A dilute three-dimensional Bose gas with a hard core and one repulsive step

Spinless bosons fill space, with ħ = mass = 1 and a pair potential v(r) that is infinite for r < 0.5, 9 up to r = 1 and 0 beyond. We bound the ground-state energy per particle, e, in the thermodynamic limit, at the densities n = 0.00001, n = 0.000002, n = 5×10⁻¹⁰ and n = 5×10⁻¹⁷.

Bounds on e are rounded outwards (lower ones down, upper ones up), and the gaps between them come from the printed numbers. Each k² is rounded down.

Solve ∇²f = vf outwards, with sinh(κr)/r and cosh(κr)/r, κ = √v: κ = 3 gives f′/f = 2.3144 at r = 1. Matching 1 − a/r gives the scattering length a = 2.3144/3.3144 = 0.6983. Energies marked * are in units of the dilute limit, 2πna.

Dyson's lemma. If −∇²f + vf = k²f has f > 0 and f′ ≥ 0 up to R, then integrating along rays in the other particles' Voronoi cells gives H ≥ k²X/2, where X counts the particles with a neighbour within R. The others form a packing, so their share is at most √2/(nR³) (Hales), and e ≥ k²(1 − share)/2.

From above, take such an f with f′(b) just above 0, scaled to 1 from b on. Its product over pairs has e = (n/2)∫g(v − ½∇²ln f) (Jackson–Feenberg). The bracket is nonnegative, and as f ≤ 1 the pair distribution obeys g ≤ f²/(1 − h)², with h = n∫(1 − f²). So e ≤ e₂/(1 − h)², where e₂ = (n/2)∫(f′² + vf²).

Quantity | n = 0.00001 | n = 0.000002 | n = 5×10⁻¹⁰ | n = 5×10⁻¹⁷
na³ | 3.41×10⁻⁶ | 6.81×10⁻⁷ | 1.70×10⁻¹⁰ | 1.70×10⁻¹⁷
R | 66 | 120 | 1900 | 410000
k² | 0.00000742 | 0.00000122 | 3.05×10⁻¹⁰ | 3.03×10⁻¹⁷
packed share | 0.492 | 0.409 | 0.412 | 0.410
e* ≥ | 0.0429 | 0.0410 | 0.0408 | 0.0407
b | 20 | 40 | 600 | 150000
h | 0.00715 | 0.00568 | 0.000316 | 1.98×10⁻⁶
e₂* | 1.04345 | 1.0213 | 1.0014 | 1.0000
e* ≤ | 1.0586 | 1.0331 | 1.0021 | 1.0001

Cells (Lieb–Yngvason). In Neumann cells of side ℓ, keep a share η of the kinetic energy, with gap Δ = ηπ²/(2ℓ²), and turn the rest into UX, with U = (1 − η)k²/2. In the constant state |0⟩ of p particles, let q be the chance that a pair is within R, and q₀ ≤ 1 its value without walls. Then ⟨X⟩ ≥ x = p(q/q₀)(1 − (1 − q₀)^(p−1)), and counting pairs gives ⟨X²⟩/⟨X⟩ ≤ w = min(p, p(p − 1)q[2 + (p − 2)(4q₀ + (p − 3)q)]/x). Since X ≥ X|0⟩⟨0|X/⟨X⟩, the cell's energy Eₚ is at least the smaller root of E² − (Δ + Uw)E + ΔUx, and E₁ = 0. If Eₚ ≥ μp − c up to a p at which Eₚ ≥ μp, superadditivity extends that to all p, and e ≥ μ − c/(nℓ³). The tables show a few p, and their x, w and Eₚ* use unrounded inputs.

n = 0.00001: ℓ = 67, R = 22, k² = 0.000208 and η = 0.42 give Δ* = 10.5, U* = 1.37 and q = 0.09941. Take μ* = 0.3578.
p | 2 | 6 | 10
x | 0.1988 | 2.220 | 5.123
w | 2.000 | 6.000 | 10.00
Eₚ* | 0.2204 | 1.904 | 3.582
Eₚ* − μ*p | −0.4952 | −0.2428 | 0.004
The worst of all p ≤ 10 is p = 2, so e* ≥ 0.3578 − 0.4952/3.00763, which certifies 0.193.

n = 0.000002: ℓ = 110, R = 36, k² = 0.0000465 and η = 0.3 give Δ* = 13.9, U* = 1.85 and q = 0.09857. Take μ* = 0.4752.
p | 2 | 6 | 10
x | 0.1971 | 2.207 | 5.105
w | 2.000 | 6.000 | 10.00
Eₚ* | 0.2937 | 2.532 | 4.762
Eₚ* − μ*p | −0.6567 | −0.3192 | 0.01
The worst of all p ≤ 10 is p = 2, so e* ≥ 0.4752 − 0.6567/2.662, which certifies 0.228.

n = 5×10⁻¹⁰: ℓ = 2600, R = 410, k² = 3.04×10⁻⁸ and η = 0.21 give Δ* = 69.9, U* = 5.47 and q = 0.01367. Take μ* = 0.8980.
p | 2 | 4 | 8 | 16 | 24
x | 0.02733 | 0.1613 | 0.7285 | 2.928 | 6.325
w | 2.000 | 2.195 | 2.945 | 6.056 | 11.64
Eₚ* | 0.1295 | 0.7605 | 3.373 | 12.35 | 21.60
Eₚ* − μ*p | −1.6665 | −2.8315 | −3.811 | −2.018 | 0.048
The worst of all p ≤ 24 is p = 8, so e* ≥ 0.8980 − 3.811/8.788, which certifies 0.464.

n = 5×10⁻¹⁷: ℓ = 10⁶, R = 59000, k² = 1.02×10⁻¹⁴ and η = 0.049 give Δ* = 1100, U* = 22.1 and q = 0.0008043. Take μ* = 1.636.
p | 2 | 25 | 50 | 131 | 211
x | 0.001609 | 0.4779 | 1.930 | 12.96 | 32.62
w | 2.000 | 2.511 | 4.062 | 16.61 | 41.18
Eₚ* | 0.03419 | 10.15 | 40.87 | 261.5 | 539.7
Eₚ* − μ*p | −3.23781 | −30.75 | −40.93 | 47.184 | 194.504
The worst of all p ≤ 211 is p = 50, so e* ≥ 1.636 − 40.93/50, which certifies 0.817.

Result | n = 0.00001 | n = 0.000002 | n = 5×10⁻¹⁰ | n = 5×10⁻¹⁷
e* ≥, cells reoptimized for Temple's Ux(Δ − Uw)/(Δ − Ux) | 0.167 | 0.195 | 0.442 | 0.814
best gap/upper bound | 82% | 78% | 54% | 18%